Sums of squares for a spin-½ chain with XIX, YIY, XZ and X terms

Each site n ∈ ℤ has a spin ½, with Pauli matrices Xₙ, Yₙ, Zₙ, and

H = Σₙ [−XₙXₙ₊₂ + 0.5 YₙYₙ₊₂ − 0.25 XₙZₙ₊₁ − 0.75 Xₙ].

Bound the ground-state energy per site, e, by writing H as a constant plus squares.

Bounds are rounded outwards (lower ones down, upper ones up), but values after ≈ are rounded to the nearest. Gaps come from the printed numbers.

Term by term, e ≥ −2.5. Anticommuting terms do better: (−X₁X₃ − 0.25X₂Z₃ + 0.5Y₃Y₅)² = 1.3125, which leaves −0.75X₁, so e ≥ −0.75 − √1.3125 ≥ −1.896.

A square A†A has a nonnegative mean, and a Pauli string's lies in [−1, 1]. Write ≃ for equality once summed over translates.
A = 9 − 5X₃ − X₂Z₃ − 4X₁X₃ + 2Y₃Y₅ has A†A = 127 + 40X₁ − 90X₃ − 18X₂Z₃ − 72X₁X₃ + 36Y₃Y₅ ≃ 127 − 50X₁ − 18X₁Z₂ − 72X₁X₃ + 36Y₁Y₃.
The summand of H is then ≃ (1/72) A†A − 127/72 − (1/18) X₁, so e ≥ −127/72 − 1/18 = −131/72 ≈ −1.8194.

Matrix-product states of bond dimension χ give e ≤ −1.779 (χ = 2), −1.79787 (χ = 4) and −1.79791 (χ = 8 to 32). The best product state found has −1.76127, which puts the correlation energy at about 0.03664. Gaps to −1.79791 below are fractions of that.

A semidefinite program finds the best squares built from all strings, of limited length, in a window of sites, with leftover terms of H bounded by their size:

most factors | most sites spanned | window | strings | e ≥ | gap | time
1 | 1 | 4 | 13 | −1.931 | 363% | 0.02 s
1 | 1 | 12 | 37 | −1.871 | 199% | 0.04 s
2 | 2 | 4 | 40 | −1.915 | 320% | 0.04 s
2 | 2 | 10 | 112 | −1.856 | 159% | 0.5 s
2 | 3 | 6 | 100 | −1.8027 | 13% | 0.4 s
3 | 3 | 4 | 112 | −1.915 | 320% | 0.2 s
3 | 3 | 6 | 208 | −1.8026 | 13% | 3 s
2 | 3 | 10 | 184 | −1.79813 | 0.60% | 2 s

So −1.79813 ≤ e ≤ −1.79791. The lower bound comes from the row (2, 3, 10), by a separate certificate that is not printed.

uncertified mean | best row's optimum | trial state
XₙXₙ₊₂ | 0.971 | 0.971
YₙYₙ₊₂ | −0.146 | −0.144
XₙZₙ₊₁ | 0.097 | 0.097
Xₙ | 0.974 | 0.974